The mean square radius and mean inverse square radius of a muon around an exponentially smeared nucleus, for l = 0

One particle moves in the 3D continuum with H = −½∇² + V, where V = −1/r + (1/r + 3/4) exp(−3r/2). Its lowest state with angular momentum l = 0 is ψ, with energy E₀. Enclose the mean square radius ⟨r²⟩ and the mean inverse square radius ⟨1/r²⟩, using trial functions that are exp(−κr) times a polynomial of n terms. Bounds are rounded outwards. Widths are taken from the printed bounds; other table entries, intermediate steps and diagnostics use unrounded values.

The bound τ is rounded up, except where it multiplies another number. The table's energies E and the margin after “within” are rounded up too.

The exponential terms are positive, so V ≥ −1/r, and the second l = 0 level is at least that Coulomb problem's, β = −1/8.

Take the radial trial function φ = (1 + r)g, with g = exp(−4r/5). Averages over the density g²r² are [rᵏ exp(−μr)] = (256/125)(k + 2)!/(8/5 + μ)^(k + 3). Hφ = hg, with h = −6/(5r) + 7/25 − 8r/25 + (1/r + 7/4 + 3r/4) exp(−3r/2). The squared norm is 1 + 15/4 + 75/16 = 151/16, while [(1 + r)h] ≈ −24/25 − 23/25 − 3/40 − 3/2 + 1024/4805 + 11264/29791 + 0.3326400 + 0.1287639 ≈ −2.40238 and [h²] ≈ 0.619870. So E ≈ −0.25456, which before rounding leaves the variance σ² ≈ 0.00088223. By Temple and Eckart, φ's angle to ψ has tan θ ≤ τ = σ/(β − E) = 0.029702/0.12956 ≈ 0.2293.

A small angle alone does not bound an unbounded A. But expanding ⟨ψ|A|φ⟩ about either state shows that their means differ by at most τ(Δ + Δ_ψ), where Δ and Δ_ψ are the standard deviations of A in φ and ψ. For A = r², φ has ⟨A⟩ = 45525/4832 ≈ 9.422 and ⟨A²⟩ = 7115625/38656, so Δ = 9.763. The gap limits ψ's spread: Aψ's excited part has the energy ½⟨A′²⟩, so Δ_ψ² ≤ ⟨A′²⟩/(2(β − E)) = 15.44⟨r²⟩. The unknown X = ⟨r²⟩ then obeys X ≤ 11.66 + 0.9008√X, so X ≤ 15.17. From below, A ≥ 0 is enough (Weinhold): ⟨A⟩ ≥ ⟨ψ|A|φ⟩²/9.422 ≥ (9.422 − 0.2293×9.763)²/(9.422(1 + τ²)) ≈ 5.203.

For A = 1/r², whose variance diverges, Hardy's inequality for l = 0 gives A ≤ 8T. For l = 0, the kinetic energy T obeys T/2 − 1/r ≥ −1, so T ≤ 2(H + 1). The error δ = φ − ψ cos θ has ‖δ‖² ≤ τ²/(1 + τ²) = 0.04994 and, by Temple, ⟨δ|H − E₀|δ⟩ = E − E₀ ≤ σ²/(β − E) = 0.00681. So ⟨δ|T|δ⟩ ≤ 2(0.00681 + 0.0499×0.7454) ≈ 0.0881. In φ, ⟨A⟩ = 1552/3775 ≈ 0.4111, and since √⟨A⟩ is a norm, cos θ √⟨A⟩ in ψ is within 0.840 of 0.6412. That gives [0.00, 2.31].

Each row takes the round κ with the least τ, in a range set by a numerical estimate of ⟨r⟩, with round coefficients up to n = 2 and Ritz vectors beyond, all evaluated in exact rationals. The times leave out the search:
n | κ | ms | E | σ | τ | ⟨r²⟩ in φ | in ψ | ⟨1/r²⟩ in φ | in ψ
1 | 3/8 | 0.6 | −0.235243 | 0.0983 | 0.892 | 21.33 | [0.0, 78.3] | 0.2812 | [0.0, 17.8]
2 | 4/5 | 1 | −0.254557 | 0.0297 | 0.230 | 9.422 | [5.2, 15.2] | 0.4111 | [0.00, 2.31]
3 | 2/3 | 2 | −0.254601 | 0.0121 | 0.0933 | 9.792 | [7.9, 12.0] | 0.3965 | [0.079, 0.964]
4 | no smaller τ found | – | – | – | – | – | – | – | –
6 | 1 | 6 | −0.254692 | 0.000864 | 0.00667 | 9.840 | [9.70, 10.00] | 0.3975 | [0.366, 0.430]
8 | 4/5 | 9 | −0.254692 | 0.000279 | 0.00215 | 9.841 | [9.797, 9.890] | 0.3975 | [0.387, 0.408]
12 | 1 | 17 | −0.254692 | 2.37×10⁻⁵ | 0.000183 | 9.8413 | [9.8375, 9.8455] | 0.3975 | [0.3966, 0.3984]

The last intervals are 0.081% and 0.45% of their middles wide. Finite differences (uncertified) give ⟨r²⟩ = 9.841 and ⟨1/r²⟩ = 0.3975, and the rest of the spectrum from −0.0893, so β keeps 78% of the gap. The worked φ's true tan θ is 0.022, against 0.23. For ⟨r²⟩, the true Δ_ψ is 10.3, against the last row's bound of 12.4.